Driven two-photon Jaynes–Cummings model: bounds on ⟨σz⟩

A doublet (σz = ±1, σ₊ = σ₋† = |↑⟩⟨↓|) couples to an untruncated oscillator a. In units of a's quantum,
H = a†a + 0.5σz + 0.6(a²σ₊ + a†²σ₋) + 1.5(σ₊ + σ₋).
Enclose ⟨σz⟩ in the lowest of the states that H connects to |0,↓⟩ (no quanta).

Bounds are rounded outwards (lower ones down, upper ones up), and pivots are rounded down. Widths come from the printed numbers.

a²σ₊ annihilates |0,↓⟩, and σ₊ and a†²σ₋ alternately generate |0,↓⟩, |0,↑⟩, |2,↓⟩, |2,↑⟩, |4,↓⟩, …. In this chain d(n) = ⟨n|H|n⟩ and β(n) = ⟨n−1|H|n⟩², counting sites from 0.
|2j,↓⟩: d(2j) = 2j − 0.5, β(2j) = 0.36(2j)(2j−1).
|2j,↑⟩: d(2j+1) = 2j + 0.5, β(2j+1) = 2.25.
Thus d = −0.5, 0.5, 1.5, 2.5, 3.5, 4.5, 5.5, 6.5, … and β = 0, 2.25, 0.72, 2.25, 4.32, 2.25, 10.8, 2.25, ….

The lowest state is a trial state for H + εσz, whose lowest level therefore obeys E(ε) ≤ E(0) + ε⟨σz⟩. So E(0) is needed from above, and E(±ε) from below. The state ψ = (100, −79, 27, −12, 5, −2, 1) has Σψ² = 17144 and Σdψ² = −5000 + 3120.5 + 1093.5 + 360 + 87.5 + 18 + 5.5 = −315, and the links subtract 2(7900√2.25 + 2133√0.72 + 324√2.25 + 60√4.32 + 10√2.25 + 2√10.8) ≥ 28584.3, so ⟨H⟩ ≤ (−315 − 28584.3)/17144 ≤ −1.6856. Its own value of σz, (−10000 + 6241 − 729 + 144 − 25 + 4 − 1)/17144 ≈ −0.255, is no bound.

For ε = 0.05, d(2j) = 2j − 0.55 and d(2j+1) = 2j + 0.55. For any weight q > 0, a link can lower the energy by at most qψ(n)² + (β/q)ψ(n−1)², by a completed square. So H ≥ diag R, with R(n) = d(n) − q(n) − β(n+1)/q(n+1) and q(0) = 0. The weights q(2j) = 0.9(2j) and q(2j+1) = 2.5 give
R(2j) = 2j − 0.55 − 0.9(2j) − 0.9 = 0.2j − 1.45,
R(2j+1) = 2j + 0.55 − 2.5 − 0.4(2j+1) = 1.2j − 2.35.
Beyond site 6, R(n) ≥ R(8) = −0.65 ≥ x = −1.6993, so there the pivots of H − x, eliminated inwards by p(n) = d(n) − x − β(n+1)/p(n+1), are at least q(n). From q(7) = 2.5, rounding down:
p(6): 7.1493 − 2.25/2.5 → 6.2493
p(5): 6.2493 − 10.8/6.2493 → 4.5211
p(4): 5.1493 − 2.25/4.5211 → 4.6516
p(3): 4.2493 − 4.32/4.6516 → 3.3205
p(2): 3.1493 − 2.25/3.3205 → 2.4716
p(1): 2.2493 − 0.72/2.4716 → 1.9579
p(0): 1.1493 − 2.25/1.9579 → 0.0001
All are positive, so E(0.05) ≥ −1.6993.

For ε = −0.05, d(2j) = 2j − 0.45 and d(2j+1) = 2j + 0.45. The same q gives R(2j) = 0.2j − 1.35 and R(2j+1) = 1.2j − 2.45. Beyond site 6, R(n) ≥ R(8) = −0.55 ≥ x = −1.674, and from q(7) = 2.5:
p(6): 7.224 − 2.25/2.5 → 6.324
p(5): 6.124 − 10.8/6.324 → 4.4162
p(4): 5.224 − 2.25/4.4162 → 4.7145
p(3): 4.124 − 4.32/4.7145 → 3.2076
p(2): 3.224 − 2.25/3.2076 → 2.5225
p(1): 2.124 − 0.72/2.5225 → 1.8385
p(0): 1.224 − 2.25/1.8385 → 0.0001
So E(−0.05) ≥ −1.674.

Hence ⟨σz⟩ ≥ (−1.6993 + 1.6856)/0.05 = −0.274 and ⟨σz⟩ ≤ (−1.6856 + 1.674)/0.05 = −0.232. With more digits in the energies:
last site kept | ε | lower | upper | width/range of σz
3 | ±0.1 | −0.37 | −0.13 | 0.12
3 | ±0.01 | −1.14 | 0.64 | 0.89
3 | ±0.001 | −9.1 | 8.6 | 8.9
6 | ±0.1 | −0.282 | −0.224 | 0.029
6 | ±0.01 | −0.261 | −0.246 | 0.0075
6 | ±0.001 | −0.294 | −0.212 | 0.041
11 | ±0.1 | −0.282 | −0.224 | 0.029
11 | ±0.01 | −0.2562 | −0.2505 | 0.0029
11 | ±0.001 | −0.25367 | −0.25310 | 2.9e-4

The curvature −E″(0) ≈ 0.56 adds about 0.56|ε| to the width at small ε, while errors in the energies are divided by |ε|. From the row with last site 11 and ε = ±0.001, −0.25367 ≤ ⟨σz⟩ ≤ −0.25310.